The ground-state spin of Fe₁₂ as a 12-site fragment of the face-centred cubic lattice

All 12 sites are Fe³⁺ (s = 5/2). H = Σ J Sᵢ·Sⱼ over 29 bonds (model values, cm⁻¹):
J = 50 on 1–2, 1–3, 1–4, 1–5, 2–3, 2–4, 2–6, 2–7, 2–8, 2–10, 3–5, 3–7, 3–9, 3–10, 4–5, 4–8, 4–10, 4–11, 5–10, 6–7, 6–8, 6–12, 7–9, 7–10, 7–12, 8–10, 8–11, 8–12, 10–12
Without diagonalizing, which total spin from 0 to 30 has the least energy E(S)? M is the total Sᶻ.

Bounds, including those in the coupled state's steps, are rounded outwards (lower ones down, upper ones up). Differences and the percentage come from the printed bounds.

Lieb–Mattis fails on the loop 1–2–3–1, with its 3 antiferromagnetic bonds. A best collinear state turns 3, 4, 7, 8 down and frustrates 9 bonds, for an energy −9062.5 + 2×2812.5 = −3437.5 and |M| = 10. Others tie with it at |M| = 0 and 5.

S(A) sums the spins on the sites A, and a ⊗ b → c gives the sizes of two spins and of their sum. In a coupled state Sᵢ acts as gᵢS(A) (projection theorem), with g = 1 at first. Joining A to B adds the energy K times the product S(A)·S(B), where K = Σ J gᵢgⱼ over the bonds between them:
  Align S(1,6,10) to 15/2: g = 1/3.
  Align S(2,5,12) to 15/2: g = 1/3.
  Align S(3,7) to 5: g = 1/2, inner bonds 50×6.25 = 312.5.
  Align S(4,8) to 5: g = 1/2, inner bonds 50×6.25 = 312.5.
  S(1,6,10) with S(2,5,12), 15/2 ⊗ 15/2 → 8: product (72 − 63.75 − 63.75)/2 = −27.75, K = 7×50×(1/3)×(1/3) = 350/9, energy −6475/6; g scales by 1/2 and 1/2.
  S(1,2,5,6,10,12) with S₉, 8 ⊗ 5/2 → 21/2: product (120.75 − 72 − 8.75)/2 = 20, K = 0, energy 0; g scales by (72 + 20)/120.75 = 16/21 and 5/21.
  S(1,2,5,6,9,10,12) with S(3,7), 21/2 ⊗ 5 → 11/2: product (35.75 − 120.75 − 30)/2 = −57.5, K = 8×50×(8/63)×(1/2) + 2×50×(5/21)×(1/2) = 2350/63, energy < −2144.84; g scales by (120.75 − 57.5)/35.75 = 23/13 and −10/13.
  S(1,2,3,5,6,7,9,10,12) with S₁₁, 11/2 ⊗ 5/2 → 8: product (72 − 35.75 − 8.75)/2 = 13.75, K = 0, energy 0; g scales by (35.75 + 13.75)/72 = 11/16 and 5/16.
  S(1,2,3,5,6,7,9,10,11,12) with S(4,8), 8 ⊗ 5 → 3: product (12 − 72 − 30)/2 = −45, K = 8×50×(253/1638)×(1/2) + 2×50×(5/16)×(1/2) > 46.5163, energy < −2093.23.
So min E ≤ 2×312.5 − 6475/6 − 2144.84 − 2093.23 < −4692.2, with S = 3. A matrix-product state certifies E(3) ≤ −4905.4. Any sector with a lower bound above that is out.

Split H − 300M into solvable pieces and their symmetry images, whose minima add up to a lower bound. M′ is a piece's own M:
  25 S₃·S₉ − 50M′ is least at 5/2 ⊗ 5/2 → 1: 25×(−7.75) − 50×1 = −243.75; likewise S₄·S₁₁, S₇·S₉ and S₈·S₁₁
  12.5 S(1,2,3)² − 62.5M′ is least at spin 3/2: 12.5×3.75 − 62.5×(3/2) = −46.875 [8 images]
  12.5 S(1,3,5)² − 87.5M′ is least at spin 5/2: 12.5×8.75 − 87.5×(5/2) = −109.375; likewise S(1,4,5)², S(6,7,12)² and S(6,8,12)²
  12.5 S(3,7,9)² − 12.5M′ is least at spin 1/2: 12.5×0.75 − 12.5×(1/2) = 3.125; likewise S(4,8,11)²
  12.5 S(2,3,7,10)² − 25M′ is least at spin 0: 12.5×0 − 25×0 = 0; likewise S(2,4,8,10)²
Bonds in several pieces get their full J: 2×25 = 50 on 1–2, 1–3, 1–5, 2–3, 2–10, 3–7, 3–9 (and bonds equivalent by symmetry). The pieces' fields total 2×87.5 + 2×62.5 = 300 on 1, 5, 6, 12; 4×62.5 + 2×25 = 300 on 2, 10; 87.5 + 2×62.5 + 50 + 25 + 12.5 = 300 on 3, 4, 7, 8; 2×50 + 12.5 = 112.5 on 9, 11. The field missing on single spins costs at most 2×187.5×(5/2) = 937.5. Subtract the squares' s(s+1) terms, 5468.75. The sum is −4×243.75 − 8×46.875 − 4×109.375 + 2×3.125 − 937.5 − 5468.75 = −8187.5, so at M = S, E(S) ≥ −8187.5 + 300S. That reaches −4905.4 at S ≈ 10.94, and excludes S ≥ 11.

A moment bound minimizes ⟨H⟩ requiring only ⟨O†O⟩ ≥ 0 for spin polynomials O of a given degree (at degree 3, scalars and vectors on connected sites), and that S² acts as S(S+1) in the moments used. Optimality adds two facts about a sector's lowest state: ⟨[H, Sᵢ·Sⱼ×Sₖ]⟩ = 0, and ⟨[O, [H, O]]⟩ ≥ 0 for O = Σ c Sᵢ·Sⱼ. Certified bounds on E(S) (costs are for S = 3), with a dash where one wasn't run:
S | multiplets | degree 1 (17 moments, <0.1 s) ≥ | degree 2 (378, 0.5 s) ≥ | + optimality (378, 0.7 s) ≥ | + degree 3 (3428, 26 s) ≥ | trial ≤
0 | 1,949,156 | −5764.9 | −4827.5 | – | – | –
1 | 5,696,691 | −5908.2 | −4906.5 | −4894.0 | – | –
2 | 9,010,561 | −5971.6 | −4952.1 | −4939.7 | −4905.5 | −4894.2
3 | 1.2×10⁷ | −5999.6 | −4963.9 | −4952.0 | −4918.2 | −4905.4
4 | 1.3×10⁷ | −5993.6 | −4940.9 | −4929.9 | −4896.1 | −4882.5
5 | 1.4×10⁷ | −5953.7 | −4882.1 | – | – | –
6 | 1.5×10⁷ | −5879.6 | −4787.1 | – | – | –
7 | 1.4×10⁷ | −5770.9 | −4655.5 | – | – | –
8 | 1.3×10⁷ | −5627.0 | −4487.0 | – | – | –
9 | 1.1×10⁷ | −5447.4 | −4280.8 | – | – | –
10 | 9,383,451 | −5231.3 | −4036.0 | – | – | –
The spins not listed are already excluded.

Degree 1 removes none; degree 2 removes S = 0 and 5 to 10; optimality removes S = 1; degree 3 removes S = 4. E(3) is enclosed to 12.8 cm⁻¹ (0.26% of 4905.4). The bounds don't decide between S = 2 and 3. The trial energy for S = 2 is 11.2 cm⁻¹ above that for 3, and E(2) is enclosed to 11.3. The collinear 0, 5 and 10 are ruled out.

Uncertified mean ⟨Sᶻᵢ⟩ at M = S = 3 in the last relaxation (trial state in brackets): 0.83 (0.86) on {1,5,6,12}, 1.23 (1.26) on {2,10}, −1.71 (−1.75) on {3,4,7,8}, 2.02 (2.01) on {9,11}. Over all sites they add up to M, apart from rounding.